Random pinning in a harmonic chain with third neighbours: the zero-point energy

Atoms of mass 1 on the infinite chain with third neighbours (short bonds join i to i + 1, and long bonds i to i + 3) have one displacement x each. A site has 2 short bonds and 2 long bonds. A bond costs ½K(x_i − x_j)², with K = 2 (short) and 1 (long), and each site has a tether x². Independently, with probability 3/4, each tether is removed.
Bound the quantum ground-state energy per atom, e, with ħ = 1.

Bounds and ranges, including those in percent, are rounded outwards (lower ends down, upper ends up). Gaps and other percentages come from the printed bounds.

Let ξ = 1 or 0 be the factor on a tether's stiffness, so that ξ_k = ⟨ξᵏ⟩ = 1/4 for every k ≥ 1. With D the force-constant matrix in mass-weighted coordinates, e = ½ tr √D per atom. This is 1.381767 to 1.381768 if every ξ = 1, and 1.157919 to 1.157963 if every ξ = 0. It is jointly concave in the ξ's and, as a trace norm, jointly convex in their square roots. By Jensen's inequality, the uniform crystal with ξ = 1/4 gives e ≤ 1.2239, and that with ξ = 1/16 = ⟨√ξ⟩² gives e ≥ 1.1766. Raising one ξ lowers D^(−1/2), and with it the slope of e in any other, so e is also concave in the probability. Two pure domains thus give e ≥ 1/4 × 1.381767 + 3/4 × 1.157919 ≥ 1.2138.

At most μ₀ = 1 mode per atom can have ω > 0. The moments μ_k = tr Dᵏ per atom are sums over closed walks on the atoms. Staying has the weight (6 + 2ξ)/m, and stepping along a bond −K/m. Using one tether j times brings a factor ξ_j:
μ₁ = 6 + 2ξ₁ = 13/2
μ₂ = 46 + 24ξ₁ + 4ξ₂ = 53
μ₃ = 396 + 276ξ₁ + 72ξ₂ + 8ξ₃ = 485
μ₄ = 3718 + 3168ξ₁ + 1024ξ₂ + 80ξ₁² + 192ξ₃ + 16ξ₄ = 4823

Now 2e sums ω over the modes, and μ_k sums ω²ᵏ. By Hölder's inequality, e ≤ ½√(μ₀μ₁) ≤ 1.2748 and e ≥ ½√(μ₁³/μ₂) ≥ 1.1381. Polynomials that are nonnegative for ω ≥ 0 and have no odd power beyond ω, summed over the modes, do better:
(ω − 2)²(ω − 3)²(ω² + 10ω + 31) = ω⁶ − 32ω⁴ + 583ω² − 1500ω + 1116 ≥ 0, so 3000e ≤ 1116μ₀ + 583μ₁ − 32μ₂ + μ₃, or e ≤ 1.2315.
ω(ω − 3)⁴(ω³ + 12ω² + 52.2ω + 86.4) = ω⁸ − 37.8ω⁶ + 567ω⁴ − 5103ω² + 6998.4ω ≥ 0, so 13996.8e ≥ 5103μ₁ − 567μ₂ + 37.8μ₃ − μ₄, or e ≥ 1.1880.

Such polynomials with n double roots need the moments up to μ_2n, and the best roots are Gauss nodes. The moments are exact, from an expansion in the fluctuations of ξ with the listed number of terms.
n | μ_2n/μ_(2n−1) | terms | e ≥ | e ≤ | gap/upper bound | seconds from n − 1 to n
2 | 9.94 | 20 | 1.194 | 1.231 | 3.0% | 0.001
3 | 11.1 | 58 | 1.2080 | 1.2216 | 1.1% | 0.001
4 | 11.7 | 158 | 1.2135 | 1.2198 | 0.52% | 0.002
5 | 12.0 | 410 | 1.2158 | 1.2192 | 0.28% | 0.003
6 | 12.2 | 1026 | 1.21713 | 1.21886 | 0.14% | 0.005
8 | 12.4 | 5943 | 1.21812 | 1.21870 | 0.048% | 0.02
10 | 12.5 | 32256 | 1.218437 | 1.218654 | 0.018% | 0.2
12 | 12.6 | 167869 | 1.218551 | 1.218641 | 0.0074% | 1
14 | 12.6 | 848675 | 1.218597 | 1.218637 | 0.0033% | 8
15 | 12.6 | 1893374 | 1.218609 | 1.218636 | 0.0022% | 16
In all, 1.218609 ≤ e ≤ 1.218636.

The random mixture lies 0.386% to 0.392% above two pure domains. At other probabilities, with n = 14:
probability | μ₁ | μ₂ | e ≥ | e ≤ | excess over domains
0.1 | 7.8 | 71.2 | 1.360697 | 1.360698 | 0.096% to 0.097%
0.25 | 7.5 | 67 | 1.328798 | 1.328799 | 0.224% to 0.226%
0.5 | 7 | 60 | 1.274645 | 1.274648 | 0.376% to 0.379%
0.9 | 6.2 | 48.8 | 1.183144 | 1.183385 | 0.23% to 0.27%